A strict-correlation bound on the ground state of four electrons hopping on 8 sites of a triangular lattice

A finite lattice model has four spin-polarized electrons, at most one per site. Along two unit vectors at 60°, the sites are A (1,0), B (3,0), C (1,1), D (2,1), E (3,1), F (0,2), G (1,2), H (2,2):

  A   B
   C D E
  F G H

The Coulomb pair energy 60/r is rounded to w = 60, 35, 30, 23 at squared distances r² = 1, 3, 4, 7. An attraction −w to each of A, B and E (−90 on the site itself) gives the rounded site energies v = A −143, B −180, C −125, D −155, E −173, F −81, G −95, H −118. With n_i counting the particles on site i, the Hamiltonian is Ĥ = T + Σ v_i n_i + W, where W is the total repulsion and T hops with amplitude −t = −15 along the bonds AC, BD, BE, CD, CF, CG, DE, DG, DH, EH, FG, GH. E₀ is its lowest eigenvalue.

Bounds are rounded outwards (lower ones down, upper ones up). Gaps come from the printed numbers.

The pair energies are
   B  C  D  E  F  G  H
A 30 60 35 23 35 30 23
B    35 60 60 23 30 35
C       60 30 60 60 35
D          60 35 60 60
E             23 35 60
F                60 30
G                   60

Upper bounds. Without hopping, a best configuration (list of occupied sites) is ABCE, with repulsion 30 + 60 + 23 + 35 + 60 + 30 = 238 and site energy −621, so E₀ ≤ −383. A trial vector from diagonalizing 70 states gives E₀ ≤ −437.658, with ⟨n⟩ = A 0.97, B 0.97, C 0.27, D 0.21, E 0.88, F 0.19, G 0.33, H 0.17 (rounding makes them total 3.99). Gaps are relative to the 54.658 that hopping gains.

Lower bounds. For any potential u, Ĥ = (T + Σ (v_i + u_i) n_i) + (W − Σ u_i n_i). The first part describes free fermions, and is at least the sum of its lowest filled levels, which are rounded down here. The second is classical, and is at least its minimum over the 70 configurations.
1. Take u = 0. The filled levels sum to −206.071 − 167.146 − 160.805 − 146.180 = −680.202. The classical minimum is 176, at ABFH. So E₀ ≥ −504.202 (gap 122%).
2. Take u = −v, which leaves bare hopping. The filled levels sum to −51.512 − 25.693 − 7.309 + 0.000 = −84.514. The classical minimum is 238 − 621 = −383, at ABCE (tied with ABDE, ABEF, ABEG and ABEH). So E₀ ≥ −467.514 (gap 55%).
3. Take the mean field of the trial occupations, Σ_{j≠i} w_ij ⟨n_j⟩, rounded and shifted: u = (0, 31, 75, 105, 34, 32, 46, 64). The filled levels sum to −165.273 − 145.577 − 130.466 − 90.080 = −531.396. The classical minimum is 280 − 276 = 4, at CDFH. So E₀ ≥ −527.396 (gap 164%).
4. Maximize over u, which is Kohn–Sham theory with the strictly correlated functional, and round: u = (14, 54, 44, 71, 53, 0, 14, 31). The filled levels sum to −151.732 − 134.699 − 118.355 − 109.506 = −514.292. The classical minimum is 238 − 165 = 73, at ABCE (tied with ABDH, ABEF, ABEG, ADEF and BCEH). So E₀ ≥ −441.292 (gap 6.6%).

Before u is rounded, mixtures of the free ground states and of the classical minima share one density, A 0.96, B 0.96, C 0.28, D 0.23, E 0.81, F 0.19, G 0.35, H 0.23 (uncertified; rounding makes them total 4.01). The determinant of the filled levels is itself a trial state, with energy at most −436.5. The gap of 3.634 has two sources: the trial vector lies 0.746 above step 4's sum of levels and 2.888 above its classical minimum. Eight of the vector's likeliest configurations are
configuration | repulsion W | Σu | W − Σu above its minimum | probability
ABEG | 30 + 23 + 30 + 60 + 30 + 35 = 208 | 135 | 0 | 0.275
ABCE | 30 + 60 + 23 + 35 + 60 + 30 = 238 | 165 | 0 | 0.197
ABDE | 30 + 35 + 23 + 60 + 60 + 60 = 268 | 192 | 3 | 0.145
ABEF | 30 + 23 + 35 + 60 + 23 + 23 = 194 | 121 | 0 | 0.142
ABEH | 30 + 23 + 23 + 60 + 35 + 60 = 231 | 152 | 6 | 0.072
ABCH | 30 + 60 + 23 + 35 + 35 + 35 = 218 | 143 | 2 | 0.028
ABFH | 30 + 35 + 23 + 23 + 35 + 30 = 176 | 99 | 4 | 0.022
ABGH | 30 + 30 + 23 + 30 + 35 + 60 = 208 | 113 | 22 | 0.022

Changing the hopping, with u optimized anew and each gap relative to that hopping's gain:
t | E₀ ≥, with u = 0 | E₀ ≥, best u | E₀ ≤ | gap
1 | −475.2 | −386.0156 | −385.9916 | 0.80%
3 | −476.4 | −392.506 | −392.300 | 2.2%
10 | −489.2 | −419.34 | −417.39 | 5.7%
15 | −504.3 | −441.292 | −437.658 | 6.6%
30 | −564.9 | −513.84 | −506.27 | 6.1%
100 | −931.4 | −890.76 | −878.76 | 2.4%